Certified correlations of the spin-½ Heisenberg chain with four-spin exchange

Each site n ∈ ℤ has a spin Sₙ of length ½ (ħ = 1), and

H = Σₙ [Sₙ·Sₙ₊₁ + 2 (Sₙ·Sₙ₊₁)(Sₙ₊₂·Sₙ₊₃)].

Bound the mean of O = Sₙ·Sₙ₊₂, averaged over n, in every ground state, and then other correlations.

Bounds are rounded outwards (lower ones down, upper ones up). Widths come from the printed bounds.

The spectrum of O runs from −0.75 to 0.25. A matrix-product state of bond dimension χ = 48 has energy at most U = −0.4269 per site. A ground state of H is a trial state for H + tΣₙO, so if that operator's energy is at least L(t), then t⟨O⟩ ≥ L(t) − U.

For t = 1, that operator is the sum of the translates of

K = 0.21 S₁·S₂ + 0.58 S₂·S₃ + 0.21 S₃·S₄ + 2 (S₁·S₂)(S₃·S₄) + 0.5 S₁·S₃ + 0.5 S₂·S₄.

For total spin 1, with S₁ + S₂ and S₁ + S₂ + S₃ of lengths (0, ½), (1, ½) or (1, 3/2), the matrix is [[−12/25, 37√3/600, √6/12], [37√3/600, −139/300, 23√2/150], [√6/12, 23√2/150, −109/600]]. The sectors of K begin at −0.584 for total spin 0, −0.585 for 1 and 0.625 for 2. So ⟨O⟩ ≥ (−0.585 + 0.4269)/1 ≥ −0.159.

For t = −1, take

K = 0.225 S₁·S₂ + 0.11 S₂·S₃ + 0.33 S₃·S₄ + 0.11 S₄·S₅ + 0.225 S₅·S₆ + 0.345 (S₁·S₂)(S₃·S₄) + 1.31 (S₂·S₃)(S₄·S₅) + 0.345 (S₃·S₄)(S₅·S₆) − 0.57 S₁·S₃ + 0.07 S₂·S₄ + 0.07 S₃·S₅ − 0.57 S₄·S₆.

The sectors of K begin at −0.439 for total spin 0, −0.6191 for 1, −0.6187 for 2 and 0.125 for 3. So ⟨O⟩ ≤ (−0.620 + 0.4269)/(−1) ≤ 0.194.

Averaged over translations, any state's density matrix on S₁…S₉ has equal marginals on its first and last eight spins. Minimizing the energy over all such matrices, at round values of t picked with hindsight from the optimization below, gives:

t | L(t) | ⟨O⟩
−1 | −0.591 | ≤ 0.165
−0.5 | −0.504 | ≤ 0.155
−0.2 | −0.4625 | ≤ 0.178
0.2 | −0.4355 | ≥ −0.043
0.5 | −0.436 | ≥ −0.019
1 | −0.496 | ≥ −0.070

With t optimized for each side, and shown rounded, the interval closes as follows. Each row rests on separate certificates, which are not printed. At infinite t, H drops out, which leaves a bound on O alone, such as an end of its spectrum. Widths are fractions of the operator's spectral range.

cluster | L(0) | best t (lower, upper) | ⟨O⟩ | width | time
S₁…S₄ | −0.62501 | 0.992, −∞ | −0.156 to 0.25 | 41% | 0.03 s
S₁…S₅ | −0.512 | 0.89, −∞ | −0.153 to 0.25 | 40% | 0.03 s
S₁…S₆ | −0.494 | 0.71, −1.12 | −0.118 to 0.190 | 31% | 0.04 s
S₁…S₇ | −0.465 | 0.485, −0.90 | −0.071 to 0.174 | 25% | 0.06 s
S₁…S₈ | −0.463 | 0.609, −0.916 | −0.025 to 0.172 | 20% | 0.1 s
S₁…S₉ | −0.445 | 0.44, −0.46 | −0.018 to 0.153 | 17% | 0.5 s

Without any U, S₁…S₉ allows −0.468 to 0.25; with U = −0.12499 (χ = 1), −0.333 to 0.25; with U = −0.401 (χ = 2), −0.060 to 0.190; with U = −0.4232 (χ = 4), −0.026 to 0.160.

The same method bounds other means. The last two columns, from the density matrix that gives L(0) and from the trial state, are uncertified.

operator | spectral range | proved on S₁…S₉ | width | at L(0) | trial state
Sₙ·Sₙ₊₁ | 1 | −0.239 to −0.157 | 8.2% | −0.197 | −0.190
(Sₙ·Sₙ₊₁)(Sₙ₊₂·Sₙ₊₃) | 0.75 | −0.135 to −0.093 | 5.6% | −0.124 | −0.118
Sₙ·Sₙ₊₂ | 1 | −0.018 to 0.153 | 17% | 0.067 | 0.061
Sₙ·Sₙ₊₃ | 1 | −0.012 to 0.122 | 13% | 0.061 | 0.064
Sₙ·Sₙ₊₄ | 1 | 0.030 to 0.171 | 14% | 0.114 | 0.111
Sₙ·Sₙ₊₅ | 1 | −0.062 to 0.127 | 19% | 0.032 | 0.036
Sₙ·Sₙ₊₆ | 1 | −0.063 to 0.115 | 18% | 0.021 | 0.023
Sₙ·Sₙ₊₇ | 1 | −0.110 to 0.171 | 28% | 0.064 | 0.074

The signs of ⟨Sₙ·Sₙ₊₂⟩, ⟨Sₙ·Sₙ₊₃⟩, ⟨Sₙ·Sₙ₊₅⟩, ⟨Sₙ·Sₙ₊₆⟩ and ⟨Sₙ·Sₙ₊₇⟩ stay open.